Spin-3/2 Ising model on the centred rectangular lattice, with J₁, J₂ and D

The infinite centred rectangular lattice consists of the integer points (x, y) with x + y even, with metric R² = x² + 2y². Each site has a doubled spin S = ±1 or ±3, and H = Σ J SᵢSⱼ + Σ D Sᵢ², counting each pair once, with couplings labelled by symmetry class.

class | R² | example | pairs per site
1 | 3 | (0,0) to (1,1) | 2
2 | 4 | (0,0) to (2,0) | 1

Bound the ground-state energy per site, E₀, for (J₁, J₂, D) = (5, 4, 7), (−3, 3, 2) and (2, 1, 1).

With spatial averages Q = ⟨S²⟩ and C = ⟨SᵢSⱼ⟩, the energy per site is E = 2J₁C₁ + J₂C₂ + DQ. An inequality that holds in every state of a small cluster can be averaged over all the cluster's symmetry images. That makes it a linear constraint on these moments in any configuration, periodic or not. Below, a, b, c, … are the values on a cluster's sites, in order, and brackets give the classes of their pairs. Each step adds a constraint that the last optimum violates, and minimizes E again. The steps were picked from a wider search, with the final certificate known.

For (5, 4, 7), E = 7Q + 10C₁ + 4C₂. Term by term, E ≥ −119 at the moments (Q, C₁, C₂) = (1, −9, −9).
On the pair a (0,0), b (1,1) [in class 1], ⟨(a+b)²⟩ = 2Q + 2C₁, so L₁ = Q + C₁ ≥ 0. It was −8 at the last optimum; now linear programming gives E ≥ −63 at (9, −9, −9).
On the triangle a (0,0), b (2,0), c (1,1) [ac, bc in class 1; ab in 2], ⟨(2a+2b+3c)²⟩ = 17Q + 24C₁ + 8C₂ ≥ 1, as the sum is odd, so L₂ = −1 + 17Q + 24C₁ + 8C₂ ≥ 0. It was −136; now E ≥ −19/3 at (9, −10/3, −9).
On the sites of L₂, (a+b+c)² ≥ 1 gives L₃ = −1 + 3Q + 4C₁ + 2C₂ ≥ 0. It was −16/3; now E ≥ −1 at (9, −6, −1).
On the sites of L₂, 3a² + 3b² + 9c² + 8ab + 12ac + 12bc ≥ −9 in all 4³ states, so L₄ = 9 + 15Q + 24C₁ + 8C₂ ≥ 0. It was −8; now E ≥ 0 at (5, −7/2, 0).
The certificate is E = (1/8)L₂ + L₃ + (1/8)L₄, in which no term is negative. From above, a search of periodic cells suggests S = −3 where x ≡ 0, 3 mod 8; S = +3 for 4, 7; S = −1 for 5, 6; otherwise S = +1 (8-site cell). Per cell SᵢSⱼ sums to −56 over 16 and 0 over 8 pairs, which matches the optimum, so E₀ = 0.
Relative to the ordering energy (a uniformly random configuration’s energy minus this one’s), 35, the gap went 340%, 180%, 18%, 2.9%, 0, and dropping one constraint reopens it to 1.7% (L₂), 17% (L₃) or 2.9% (L₄). For general couplings the multipliers are (4D − 3J₁ − 3J₂)/8 on L₂, (3J₂ − 2J₁)/2 on L₃ and (5J₁ + J₂ − 4D)/8 on L₄. Varying D alone, the proof holds for 27/4 ≤ D ≤ 29/4.

For (−3, 3, 2), E = 2Q − 6C₁ + 3C₂. With L₁ to L₄, E ≥ −79 at (1, 9, −9).
On the sites of L₁, ⟨(a−b)²⟩ = 2Q − 2C₁, so L₅ = Q − C₁ ≥ 0. It was −8; now E ≥ −63 at (9, 9, −9).
On the sites of L₂, (a+b−c)² ≥ 1 gives L₆ = −1 + 3Q − 4C₁ + 2C₂ ≥ 0. It was −28; now E ≥ −21 at (9, 9, 5).
On the sites of L₂, ab − ac − bc ≥ −9 in all 4³ states, so L₇ = 9 − 2C₁ + C₂ ≥ 0. It was −4; now E ≥ −43/3 at (19/3, 19/3, 11/3).
The certificate is E + 43/3 = (2/3)L₆ + (5/3)L₇. Take S = −3 where x ≡ 0, 1 mod 6; S = +3 for 3, 4; otherwise S = +1 (6-site cell). Per cell SᵢSⱼ sums to 36 over 12 and −18 over 6 pairs, and the moments are (19/3, 3, −3), so E₀ = −43/3.
Relative to the ordering energy, 10 + 43/3 = 73/3, the gap went 266%, 200%, 27%, 0, and dropping one constraint reopens it to 38% (L₆) or 27% (L₇). The simpler choice of S = +3 everywhere has moments (9, 9, 9), so the certificate's nonzero term is L₆ = 8, and it lies (2/3)·8 = 16/3 above the lower bound.

For (2, 1, 1), E = Q + 4C₁ + C₂. With L₁ to L₇, E ≥ −18 at (9, −9, 9).
The certificate is E + 18 = (1/8)L₄ + (7/8)(9 − Q) + (9 + C₁). Take S = −3 where x ≡ 0 mod 2; otherwise S = +3 (2-site cell). Per cell SᵢSⱼ sums to −36 over 4 and 18 over 2 pairs, which matches the optimum, so E₀ = −18.
Relative to the ordering energy, 5 + 18 = 23, dropping one constraint reopens the gap to 4.3% (L₄). As C₂ = 9 + (1/8)L₄ + (15/8)(9 − Q) − 3(9 + C₁), and C₂ ≤ 9 always, any configuration within ε of E₀ has 9 − 3ε ≤ C₂ ≤ 9.

The searches whose results were kept took 0.2 s.